Casimir inequalities for the spin-1 Heisenberg double comb

Each cell n ∈ ℤ has spins aₙ, bₙ and cₙ of length 1 (ħ = 1), and

H = Σₙ [4 bₙ·bₙ₊₁ − 3 (aₙ·bₙ + bₙ·cₙ)].

Bound the ground-state energy per cell, e, in exact rationals by adding angular momenta.

Bounds and percentage ranges are rounded outwards (lower ends down, upper ends up). The gap and percentages come from the printed bounds.

Averaged over n, let x = ⟨bₙ·bₙ₊₁⟩ and y = ⟨aₙ·bₙ + bₙ·cₙ⟩/2, so that e = 4x − 6y. A block here is two groups of spins, with one coupling inside each and one between them. The pairs in a group of total length A add up to [A(A + 1) − Σs(s + 1)]/2, and groups of lengths A ≥ B have a scalar product in [−B(A + 1), AB]. A block's lowest level, averaged over its images under the lattice's symmetries, is a linear inequality on the means, and a linear program combines these.

Single bonds give x ≥ −2 and y ≤ 1, so e ≥ −8 − 6 = −14.

Blocks of three spins:
- b₂·(b₁ + b₃) ≥ −1×(2 + 1), so x ≥ −3/2 (the last optimum had −2).
Then e = 4x − 6y ≥ −6 − 6 = −12. An optimal point is x = −3/2, y = 1. Such blocks of four, five or six gain nothing in x and y alone.

All two-group blocks of up to six among seven consecutive spins (ordered a₁, b₁, c₁, a₂, …), with 10 unknowns, stay at −12.

From above, take products of blocks in which two groups at full length are coupled to their least total spin. The projection theorem gives the moments, and a bond between blocks has their product. Periods of 1, 2 and 3 cells were searched.
- Single spins, repeated every two cells: point a₁, b₁, c₁ up and a₂, b₂, c₂ down. Then x = −1 and y = 1, so e ≤ −10.
- Pairs: nothing lower was found.
- Up to five spins: nothing lower was found.

Numerically, locally translation-invariant density matrices on 7 spins certify e ≥ −11.291 (0.3 s for the best cluster tried), and a matrix-product state of bond dimension 32 certifies e ≤ −10.837 (1 s). The gap between the rational bounds −12 and −10 is 2.00, about 18% of |e| ≈ 10.837. By the numerical bounds, the rational lower bound's own error is 35 to 59% of that gap.

The matrix-product state has x = −1.263 and y = 0.964 (uncertified). Its excess over −12, which includes its own error, is the sum of each inequality's slack times its multiplier:

inequality | slack | multiplier | product
x ≥ −3/2 | 0.237 | 4 | 0.948
y ≤ 1 | 0.036 | 6 | 0.216

These products, from the rounded means, add up to 1.164.